Three charged spinless bosons on a sphere around a monopole

Three charged spinless bosons move on a continuous sphere of radius R = 1 bohr, pierced evenly by two flux quanta (all Landau levels, no Zeeman term). In units of R and ħ²/mR², and with kinetic momenta π, H = Σ½πᵢ² + ΣV over three pairs, with V = 1/r along the chord r. E is the lowest level with L = 3.

Bounds are rounded outwards (lower ones down, upper ones up); a tiny safety margin can shift even round values. Gaps come from the printed numbers.

Shells l = 1, 2, 3, 4, … have energies 0.5, 2.5, 5.5, 9.5, … This symmetry first occurs in the configuration (1)³, and has 1, 1, 2, 2, 1, 3, 4, … multiplets at kinetic energies 1.5, 3.5, 5.5, 6.5, 7.5, 8.5, 10.5, … So r ≤ 2 gives E ≥ 1.5 + 3 × 0.5 = 3.

In Legendre polynomials 1/r = ΣPₖ and r = 4/3 − (4/5)P₁ − (4/21)P₂ − (4/45)P₃ − … By exchange symmetry and angular momentum J, that state and the first of some other symmetries have these numbers of pairs.
pair | J | ⟨1/r⟩ = ⟨P₀⟩ + ⟨P₁⟩ + … | ⟨r⟩ | L = 3 | L = 1 | L = 4 | L = 0
(1)², symmetric | 0 | 1 − 1/2 + 1/10 = 3/5 | 12/7 | 0 | 5/3 | 0 | 0
(1)², symmetric | 2 | 1 + 1/4 + 1/100 = 63/50 | 198/175 | 3 | 4/3 | 1 | 1
(1)(2), symmetric | 1 | 1 − 1/5 − 1/5 + 3/35 = 24/35 | 32/21 | 0 | 0 | 0 | 2
(1)(2), symmetric | 3 | 1 + 7/15 + 3/35 + 1/245 = 1144/735 | 416/441 | 0 | 0 | 2 | 0
For L = 3, first order is 1.5 + 1 × (3.7800), so E ≤ 5.281. Bazley's V ≥ Π(ΠV⁻¹Π)⁻¹Π, with Π projecting on this configuration, puts 1/⟨r⟩ for ⟨1/r⟩, giving 1.5 + 1 × (2.6515) ≈ 4.152, but the untouched levels start at 3.5, so only that much is proved.

Projecting V + c on all products under a kinetic cut leaves the others above cut − 3c. For example 1/(V + 14.2) ≈ 0.0661 − 0.00368P₁ − 0.00321P₂ − 0.00286P₃ − … Against Rayleigh–Ritz there, relative to the Coulomb shift 3.12:
cut | multiplets | c | lower | upper | gap | time
5.5 | 2 | 0.2 | 4.315 | 4.761 | 14% | 4 ms
8.5 | 7 | 1.2 | 4.473 | 4.690 | 7.0% | 9 ms
13.5 | 19 | 2.9 | 4.534 | 4.643 | 3.5% | 20 ms
20.5 | 40 | 5.2 | 4.560 | 4.630 | 2.2% | 40 ms
30.5 | 83 | 8.6 | 4.575 | 4.624 | 1.6% | 0.13 s
47.5 | 172 | 14.2 | 4.586 | 4.620 | 1.1% | 1.3 s
At the last cut c = 0 would give 4.548. Altogether 4.586 ≤ E ≤ 4.620. In the trial state's main configurations, the projected (and trial) state has weight 0.843 (0.832) in (1)³, 0.141 (0.149) in (1)²(2), 0.007 (0.008) in (1)(2)², 0.003 (0.003) in (1)(2)(3) and 0.003 (0.003) in (1)²(3), and its pairs average P₁ ≈ −0.008 (−0.015), P₂ ≈ −0.059 (−0.062) and P₃ ≈ −0.013 (−0.014).

The same method encloses those other symmetries' lowest levels.
symmetry | first in | first order | lowest level | against E
L = 1 | (1)³ | 1.5 + 1 × (1.0000 + 1.6800) ≈ 4.180 | [3.936, 3.961] | 0.625 to 0.684 below
L = 4 | (1)²(2) | 3.5 + 1 × (1.2600 + 3.1129) ≈ 7.873 | [7.062, 7.130] | 2.442 to 2.544 above
L = 0 | (1)²(2) | 3.5 + 1 × (1.2600 + 1.3714) ≈ 6.131 | [5.953, 5.974] | 1.333 to 1.388 above